Rydberg blockade on an 8×2 array, at detuning Δ = 0

16 atoms sit on a square grid of spacing 1:
  1  2
  3  4
  5  6
  7  8
  9 10
 11 12
 13 14
 15 16
A radius of 1.6 blockades 36 pairs. No such pair may be doubly excited. In units of half the Rabi frequency, H = −Σ σˣᵢ − Δk on the allowed configurations, where k counts excited atoms and Δ = 0. Bound the lowest energy E₀.

Bounds, including those on Hψ/ψ, ⟨k⟩ and the cliques' levels, are rounded outwards (lower ones down, upper ones up). Widths come from the printed bounds.

Keeping the blockade only inside the cliques {1,2,3,4}, {5,6,7,8}, {9,10,11,12}, {13,14,15,16} enlarges the space, which can only lower the energy. Each clique is then a superatom whose drive grows as √size, with lowest level −√4 = −2, so E₀ ≥ −4×2 = −8.

Off-diagonal elements are ≤ 0, so E₀ ≥ min Hψ/ψ for any ψ > 0 (Barta). The N(k) configurations with k excitations leave at most F(k) atoms free to be excited. Take ψ = 0.5ᵏ. Then Hψ/ψ (last column) is lowest for an excited set that leaves the most free:
k | N | such a set | its free atoms | F | −k/0.5 − 0.5F ≥
0 | 1 | {} | {1…16} | 16 | −8
1 | 16 | {1} | {5…16} | 12 | −8
2 | 84 | {1,5} | {9…16} | 8 | −8
3 | 160 | {1,5,9} | {13,14,15,16} | 4 | −8
4 | 80 | {1,5,9,13} | {} | 0 | −8
So this ψ gives E₀ ≥ −8.00. From above, ψ = 0.5ᵏ weights the rows by N×0.25ᵏ ≈ 1, 4, 5.25, 2.50, 0.313. The unrounded weights give ⟨k⟩ ≥ 1.779, so E₀ ≤ −(2/0.5)⟨k⟩ ≤ −7.11.

Now let ψ be any function of k. Barta gives E₀ ≥ −8 if every ratio r(k) = ψ(k+1)/ψ(k) has F(k)r(k) ≤ 8 − k/r(k−1). Rounding each down:
  r(0) = 8/16 → 0.5
  r(1) = (8 − 1/0.5)/12 → 0.5
  r(2) = (8 − 2/0.5)/8 → 0.5
  r(3) = (8 − 3/0.5)/4 → 0.5
and finally 8 − 4/0.5 ≈ 0 ≥ 0. This is a tridiagonal eigenproblem with squared off-diagonals (k+1)F(k) = 16, 24, 24, 16. Rayleigh's upper bound replaces F(k) by its mean (k+1)N(k+1)/N(k), giving 16, 2²×84/16 ≈ 21.0, 3²×160/84 ≈ 17.1, 4²×80/160 ≈ 8.00.

Barta's and Rayleigh's bounds, each optimized separately, with parameters counted after symmetry and widths relative to the 7.23 that driving provably gains:
  ψ(k), from the two tridiagonal eigenvalues (4 parameters): [−8.0000, −7.1379], 12%
  a factor per excited atom (4 parameters): [−8.0000, −7.2058], 11%
  × a function of k (7 parameters): [−7.6907, −7.2106], 6.6%
  × a factor per free atom (10 parameters): [−7.2870, −7.2288], 0.80%
  eigenvector (all 341 configurations): [−7.2301, −7.2300]

Eigenvectors also give E₀ ≥ −6.8007 at Δ = −0.25 and −7.6941 at 0.25. By concavity in Δ, the ground state's ⟨k⟩ lies between 4(7.23 − 6.8007) = 1.7172 and 4(7.6941 − 7.23) = 1.8564.